A moment bootstrap for the site-dependent Hubbard model on a branched chain with six sites per cell at n = 1/2

Spin-½ electrons move on an infinite one-dimensional lattice with sites A, B, C, D, E and F in each cell. Each cell's bonds, with the far end's cell offset in brackets, are of three types:
  α: A–C, B–C
  β: C–F, F–C(1)
  γ: D–F, E–F
Coordination numbers are 1 for A, B, D and E, and 4 for C and F.

  H = −Σ_bonds t T_ij + Σ_sites U d_i,

with T_ij = Σ_σ (c†_iσ c_jσ + h.c.), n_i = n_i↑ + n_i↓ and d_i = n_i↑ n_i↓. Here t = 1; U = 12 on A, B and F; U = −4 on C, D and E. There are n = 1/2 electrons per site, or 3 per cell, and e is the ground-state energy per site. Which families of operators raise the lower bound on e most?

Bounds on e are rounded outwards (lower ones down, upper ones up). Gaps and percentages come from the rounded bounds.

For any operators O_a, the matrix ⟨O_a† O_b⟩ is positive semidefinite. The expectation values (moments) of a ground state averaged over the symmetries of H obey this. So the least energy of all symmetric moments that do, and that have the given density, is a lower bound, which a sum of squares certifies. Sites are named by position, so B1 is site B of cell 1. The equations of motion
  [c↑(A0), H] = 12 n↓(A0) c↑(A0) − c↑(C0),
  [c↑(C1), H] = −[c↑(F0) + c↑(A1) + c↑(B1) + c↑(F1)] − 4 n↓(C1) c↑(C1),
  [c↑(D0), H] = −4 n↓(D0) c↑(D0) − c↑(F0)
suggest which O to try.

Positive density matrices on single bonds, kept throughout, give e ≥ −1.59296. At that optimum the amplitudes g = ⟨c†_i↑ c_j↑⟩ around site C have Σg² = 2 × 0.291² + 2 × 0.341² ≈ 0.402, above Pauli's limit ⟨n↑⟩(1 − ⟨n↑⟩) = 0.8643 × 0.1357 ≈ 0.117. Operators are taken from windows: those of radius 0 to 3, counted in bonds, around the sites C0 F0 hold 2, 8, 14 and 20 sites. Taking as O every c_i and c†_i in the largest window gives −1.43481. That optimum has Σg² = 2 × 0.198² + 2 × 0.214² ≈ 0.170. The site is empty, spin up, spin down or doubly occupied with probabilities 0.205, 0.055, 0.055 and 0.685, for which Cauchy–Schwarz allows 0.055(√0.205 + √0.685)² ≈ 0.090, so no state has these moments. Adding b_iσ = (2n_i,−σ − 1)c_iσ gives −1.35479. With windows of radius 0, 1, 2 and 3 this bound is −1.59296, −1.36351, −1.35556 and −1.35479.

Upper bounds come from trial states. Uncorrelated sites, filled at random so as to minimize just the on-site terms, have energy −1. A BCS state (on-site pair amplitudes up to 0.46, densities that differ by up to 0.48 on equivalent sites) gives e ≤ −1.31009. Matrix-product states of bond dimension 16, 40 and 100 give e ≤ −1.32628, −1.32649 and −1.32651. A gap is the distance from a lower bound to −1.32651, relative to the energy −1 + 1.32651 = 0.32651 gained over the uncorrelated sites.

Each round now tries every remaining family and keeps the best. One-site operators fill the window of radius 2, and the others that of radius 1, which has 7 bonds. Here a pair i, j is a bond; a triple i, j, k is any three connected sites; l is two bonds from i; ñ_i = n_i − 1; S is the spin. Adjoints and all spin components are included. The 3-site ρ is the density matrix of the sites A0 B0 C0, D0 E0 F0, A0 C0 F0, C0 D0 F0, C0 F0 C1 and F0 C1 F1. A ground state also has ⟨[H, O]⟩ = 0, which is tried for number-conserving O of low degree whose equation needs no new moments. Trials above a size limit were skipped. Each entry is the rise of the rounded lower bound, in percent of the distance 0.02828 from −1.35479 to the upper bound, and 0 stands for anything under 0.05.
family | new moments at first | round 1 | round 2 | round 3 | round 4 | round 5 | round 6
{n_i, n_i², S_i, c†_i c_j} | 212 | 7.9 | 0 | 0.2 | 0.1 | 0.2 | not tried
{c_i c_i, c_i c_j} | 68 | 0 | 0 | 0 | 0 | 0.2 | not tried
ñ_i c_j | 176 | 51.9 | 7.8 | 3.6 | 2.8 | not tried | not tried
S_i c_j | 192 | 64.6 | kept | kept | kept | kept | kept
c†_i c_j c_j | 174 | 39.4 | 10.4 | 4.9 | 2.9 | kept | kept
S_i S_j | 24 | 0 | 0 | 0 | 0 | 0 | 0
{c†_i b_j, b†_i b_j} | 218 | 2.9 | 0 | 0 | 0 | 0 | not tried
S_i b_j | 192 | 40.8 | 11.1 | 5.6 | kept | kept | kept
c†_i c_j c_k | 1149 | 21.0 | not tried | not tried | not tried | not tried | not tried
S_i c_l | 358 | 20.2 | 11.6 | kept | kept | kept | kept
S_i S_l | 65 | 0 | 0 | 0 | 0 | 0 | not tried
3-site ρ | 336 | 27.7 | 7.5 | 2.4 | 1.2 | 1.2 | kept
⟨[H, O]⟩ = 0 | 0 | 24.3 | 2.1 | 1.8 | 1.2 | 0.7 | 1.0
Most of what ñ_i c_j offered in round 1 is also supplied by S_i c_j. Most of what S_i b_j offered in round 1 is also supplied by S_i c_j.

In the ladder each row adds to those above it. The last columns are some uncertified means at one optimum. Sums and limits use their unrounded values.
added | moments | largest matrix | seconds for this solve alone | lower bound | gap | d_i on C | d_i on D and E | T_ij on α | T_ij on β | S_i·S_j on β | Σg² | its Cauchy–Schwarz limit
bonds only | 38 | 4 | <0.1 | −1.59296 | 82% | 0.740 | 0.107 | 1.166 | 1.363 | −0.187 | 0.402 | 0.116
c_i | 72 | 20 | <0.1 | −1.43481 | 33% | 0.685 | 0.217 | 0.791 | 0.857 | −0.074 | 0.170 | 0.090
b_i | 158 | 40 | <0.1 | −1.35479 | 8.7% | 0.610 | 0.247 | 0.708 | 0.745 | −0.040 | 0.132 | 0.158
S_i c_j | 350 | 54 | 0.2 | −1.33653 | 3.1% | 0.663 | 0.234 | 0.729 | 0.706 | −0.044 | 0.129 | 0.153
S_i c_l | 786 | 78 | 0.7 | −1.33324 | 2.1% | 0.673 | 0.231 | 0.742 | 0.696 | −0.044 | 0.129 | 0.151
S_i b_j | 1128 | 92 | 2 | −1.33166 | 1.6% | 0.676 | 0.230 | 0.746 | 0.691 | −0.043 | 0.129 | 0.150
c†_i c_j c_j | 1424 | 106 | 2 | −1.33084 | 1.3% | 0.679 | 0.229 | 0.748 | 0.689 | −0.043 | 0.129 | 0.149
3-site ρ | 1566 | 106 | 3 | −1.33050 | 1.2% | 0.679 | 0.229 | 0.749 | 0.689 | −0.043 | 0.129 | 0.149
⟨[H, O]⟩ = 0 | 1566 | 106 | 3 | −1.33023 | 1.1% | 0.684 | 0.227 | 0.748 | 0.684 | −0.043 | 0.128 | 0.147
A spin with four neighbours has Σ_j S_i·S_j ≥ −1.5. In the row 'c_i', site C holds a spin with probability 0.110, which allows −0.165, yet the sum is −0.313. The later rows respect this to 0.01 at that site.

From the bound −1.33023 after round 6, leaving out c_i costs 0.01352; b_i costs 0.00542; S_i c_j costs 0.00285; S_i c_l costs 0.00088; S_i b_j costs 0.00062; c†_i c_j c_j costs 0.00060; 3-site ρ costs 0.00040; ⟨[H, O]⟩ = 0 costs 0.00027.

The gap 0.00372 of the best bound splits among the terms of H by the difference of their uncertified means:
term | coefficient per site | mean in the bound | in the best trial state | part of the gap
d_i on A and B | 4 | 0.00043 | 0.00043 | 0.0000
d_i on C | −2/3 | 0.68397 | 0.69137 | −0.0049
d_i on D and E | −4/3 | 0.22745 | 0.22730 | 0.0002
d_i on F | 2 | 0.00308 | 0.00279 | −0.0006
T_ij on α bonds | −1/3 | 0.74803 | 0.76059 | −0.0042
T_ij on β bonds | −1/3 | 0.68350 | 0.67605 | 0.0025
T_ij on γ bonds | −1/3 | 0.30503 | 0.27294 | 0.0107

Result: −1.33023 ≤ e ≤ −1.32651, a gap of 1.1%. The best mean-field energy found, −1.31009, is too high by 0.01642 to 0.02014.